Density-matrix bounds for H₂NBH⁻ as the orbital space grows

The model geometry is planar Cs, with these bond lengths in Å: B–N 1.45; B–H1 1.28; N–H2 1.01; N–H3 1.02. Angles: H2–N–B 121°, H3–N–B 128°, H1–B–N 102°. Dihedral: H2–N–B–H1 180°. H(M) is the Coulomb Hamiltonian of 10 electrons in the 5 highest filled orbitals of restricted Hartree–Fock/cc-pVDZ and the first M − 5 of their MP2 natural virtual orbitals, with 3 inner orbitals (3 a′) kept full. This finite model is defined by its integrals in double precision, and its lower bounds say nothing about the continuum.

Orbitals (Cs labels; main atomic weights; outer means beyond the valence shells):
1 (a′): σ(B–N, N–H2); N 2p 53%, B 2s 19%
2 (a′): σ(N–H3); N 2p 58%, H3 1s 26%
3 (a′): σ(B–H1); H1 1s 45%, B 2p 27%
4 (a″): π(B–N); N 2p 87%, B 2p 12%
5 (a′): on B; B 2p 59%, B 2s 30%
6 (a″): π*(B–N); B 2p 71%, N 2p 13%, non-valence 16%
7 (a′): σ*(B–N, N–H2); B 2p 33%, N 2p 26%, H2 1s 23%
8 (a′): σ*(N–H3); N 2p 35%, H3 1s 34%, non-valence 10%
9 (a′): σ*(B–H1); B 2p 28%, H1 1s 25%, B 2s 14%, non-valence 12%
10 (a′): outer B p
11 (a′): partly outer

E(M) is its lowest singlet eigenvalue, in millihartree (mEh) from the Hartree–Fock determinant Φ, at −80.7788 hartree. How tight are the lower bounds at M = 6, 8, 9, 10 and 11, and does a bound for one space hold in the next?

Energy bounds are rounded outwards (lower ones down, upper ones up), and the tabulated MP2, CCSD and CCSD(T) energies towards E. The gaps and percentages that follow come from the printed numbers, and are rounded up where marked ≤.

⟨H⟩ is linear in the one- and two-electron density matrices (the moments), so its minimum under conditions that every state obeys is a lower bound, here certified in interval arithmetic. The minimizing moments are called the optimum. With annihilators a, occupations n = a†a and their total N, ⟨B†B⟩ ≥ 0 for any linear combination B of monomials aa (D), a†a† (Q) or a†a (G). For aaa (T1) or a†aa (T2), the three-electron terms cancel in ⟨B†B + BB†⟩ ≥ 0. The moments are spin-invariant, and obey the sum rules ⟨X(N − 10)⟩ = ⟨XS_z⟩ = 0 for X = 1 or a†a.

The MP2 occupations of orbitals 6 to 11 are 0.027, 0.019, 0.018, 0.015, 0.013, 0.0098. Full CI gives the trial states Ψ, which are numerically exact.
M | determinants | totally symmetric singlet functions | distinct moments | E ≤
6 | C(6,5)² = 36 | 13 | 204 | −12.0210
8 | C(8,5)² = 3,136 | 616 | 616 | −52.0553
9 | C(9,5)² = 15,876 | 2,744 | 990 | −70.11
10 | C(10,5)² = 63,504 | 9,996 | 1,526 | −83.93
11 | C(11,5)² = 213,444 | 31,248 | 2,269 | −97.81

Lower bounds, each with its gap over the correlation energy −E(M) and its seconds (– was not run):
M | DQ | DQG | DQG+T1 | DQG+T1+T2
6 | −12.0211 (≤ 0.00084%, 0.04) | −12.0211 (≤ 0.00084%, 0.07) | −12.0211 (≤ 0.00084%, 0.09) | −12.0211 (≤ 0.00084%, 0.4)
8 | −275 (428%, 0.1) | −57.38 (10%, 0.3) | −54.52 (4.7%, 0.6) | −52.1790 (0.24%, 4.8)
9 | −476 (579%, 0.5) | −82.11 (17%, 0.8) | −75.12 (7.1%, 1.7) | –
10 | −1042 (1142%, 1.6) | −102.30 (22%, 2.4) | −91.24 (8.7%, 5.2) | –
11 | −1587 (1523%, 4.4) | −127.0 (30%, 7.1) | −108.64 (11%, 15) | –
At M = 6 there are only two holes, for which Q is exact.

At M = 8 (moments are uncertified), the DQG optimum violates T1, for example on orbitals 5 [on B], 6 [π*(B–N)], 7 [σ*(B–N, N–H2)] and 8 [σ*(N–H3)]. Take B₁ = a₇↑a₆↑a₅↑ and B₂ = a₈↑a₆↑a₅↑ (braces are anticommutators).
rounded mean of | Ψ | DQG
{B₁†, B₁} = n₅↑n₆↑n₇↑ + (1−n₅↑)(1−n₆↑)(1−n₇↑) = 1 − n₅↑ − n₆↑ − n₇↑ + n₅↑n₆↑ + n₅↑n₇↑ + n₆↑n₇↑ | 0.0016 | 0.0002
{B₂†, B₂} = n₅↑n₆↑n₈↑ + (1−n₅↑)(1−n₆↑)(1−n₈↑) | 0.0018 | 0.0001
{B₁†, B₂} = [n₅↑n₆↑ − (1−n₅↑)(1−n₆↑)]a†₇↑a₈↑ = −(1 − n₅↑ − n₆↑)a†₇↑a₈↑ | 0.0001 | 0.0014
In the last column the cross term's size exceeds the Cauchy–Schwarz limit √(0.0002×0.0001) = 0.0001. For B = B₁ − B₂, ⟨B†B + BB†⟩ = 0.0002 + 0.0001 − 2×0.0014 = −0.0025, against 0.0032 in Ψ. Alone, this 2×2 block gives E ≥ −57.28, closing 1.9% of the gap.

At M = 8, the DQG optimum violates T2, for example on orbitals 2 [σ(N–H3)], 6 [π*(B–N)], 7 [σ*(B–N, N–H2)] and 8 [σ*(N–H3)]. Take B₁ = a†₆↓a₇↑a₂↑ and B₂ = a†₆↓a₈↑a₂↑.
rounded mean of | Ψ | DQG
{B₁†, B₁} = n₂↑(1−n₆↓)n₇↑ + (1−n₂↑)n₆↓(1−n₇↑) = n₆↓ − n₂↑n₆↓ + n₂↑n₇↑ − n₆↓n₇↑ | 0.0061 | 0.0036
{B₂†, B₂} = n₂↑(1−n₆↓)n₈↑ + (1−n₂↑)n₆↓(1−n₈↑) | 0.0018 | 0.0002
{B₁†, B₂} = [n₂↑(1−n₆↓) − (1−n₂↑)n₆↓]a†₇↑a₈↑ = (n₂↑ − n₆↓)a†₇↑a₈↑ | −0.0015 | −0.0023
In the last column the cross term's size exceeds the Cauchy–Schwarz limit √(0.0036×0.0002) = 0.0008. For B = B₁ + 2B₂, ⟨B†B + BB†⟩ = 0.0036 + 4×0.0002 − 4×0.0023 = −0.0048, against 0.0073 in Ψ. Alone, this 2×2 block gives E ≥ −57.35, closing 0.6% of the gap.

At M = 9, the DQG optimum violates T1, for example on orbitals 2 [σ(N–H3)], 4 [π(B–N)] and 8 [σ*(N–H3)]. Take B₁ = a₈↓a₄↑a₂↑ and B₂ = a₈↑a₄↓a₂↑.
rounded mean of | Ψ | DQG
{B₁†, B₁} = n₂↑n₄↑n₈↓ + (1−n₂↑)(1−n₄↑)(1−n₈↓) = 1 − n₂↑ − n₄↑ − n₈↓ + n₂↑n₄↑ + n₂↑n₈↓ + n₄↑n₈↓ | 0.0044 | 0.0016
{B₂†, B₂} = n₂↑n₄↓n₈↑ + (1−n₂↑)(1−n₄↓)(1−n₈↑) | 0.0024 | 0.0007
{B₁†, B₂} = [n₂↑ + (1−n₂↑)]a†₄↑a†₈↓a₈↑a₄↓ = a†₄↑a†₈↓a₈↑a₄↓ | 0.0005 | 0.0020
In the last column the cross term's size exceeds the Cauchy–Schwarz limit √(0.0016×0.0007) = 0.0011. For B = B₁ − B₂, ⟨B†B + BB†⟩ = 0.0016 + 0.0007 − 2×0.0020 = −0.0017, against 0.0058 in Ψ. Alone, this 2×2 block gains next to nothing.

At M = 10, the DQG optimum violates T1, for example on orbitals 4 [π(B–N)], 5 [on B] and 6 [π*(B–N)]. Take B₁ = a₆↑a₅↓a₅↑ and B₂ = a₆↑a₄↓a₄↑.
rounded mean of | Ψ | DQG
{B₁†, B₁} = n₅↑n₅↓n₆↑ + (1−n₅↑)(1−n₅↓)(1−n₆↑) = 1 − n₅↑ − n₅↓ − n₆↑ + n₅↑n₅↓ + n₅↑n₆↑ + n₅↓n₆↑ | 0.0214 | 0.0199
{B₂†, B₂} = n₄↑n₄↓n₆↑ + (1−n₄↑)(1−n₄↓)(1−n₆↑) | 0.0024 | −0.0001
{B₁†, B₂} = [n₆↑ + (1−n₆↑)]a†₅↑a†₅↓a₄↓a₄↑ = a†₅↑a†₅↓a₄↓a₄↑ | 0.0032 | 0.0043
The last column's −0.0001 for B₂ is already impossible, and the cross term makes it worse. For B = B₁ − 3B₂, ⟨B†B + BB†⟩ = 0.0199 − 9×0.0001 − 6×0.0043 = −0.0068, against 0.0238 in Ψ. Alone, this 2×2 block gives E ≥ −102.28, closing 0.1% of the gap.

The best bounds enclose the fall in E at each step. The last two columns name the first trial state that lies below the smaller space's lower bound.
step | at least | at most | undercuts DQG | undercuts DQ
6 → 8 | −12.0211 − (−52.0553) = 40.0342 | −12.0210 − (−52.1790) = 40.158 | M = 8 | M = 8
8 → 9 | −52.1790 − (−70.11) = 17.931 | −52.0553 − (−75.12) = 23.0647 | M = 9 | none here
9 → 10 | −75.12 − (−83.93) = 8.81 | −70.11 − (−91.24) = 21.13 | M = 10 | none here
10 → 11 | −91.24 − (−97.81) = 6.57 | −83.93 − (−108.64) = 24.71 | none here | none here
So a bound does not carry over: the best one for M = 6, 8, 9 or 10 is provably false in the next space.

Floating-point approximations, and the side of E(M) on which the bounds put them:
M | MP2 | CCSD | CCSD(T)
6 | −8.4 above | −12.0210 undecided | −12.0210 undecided
8 | −44.7 above | −51.48 above | −51.919 above
9 | −59.7 above | −69.43 above | −69.92 above
10 | −70.3 above | −83.04 above | −83.69 above
11 | −81.2 above | −96.69 above | −97.52 above
With all 35 virtual orbitals, MP2 gives −211.0.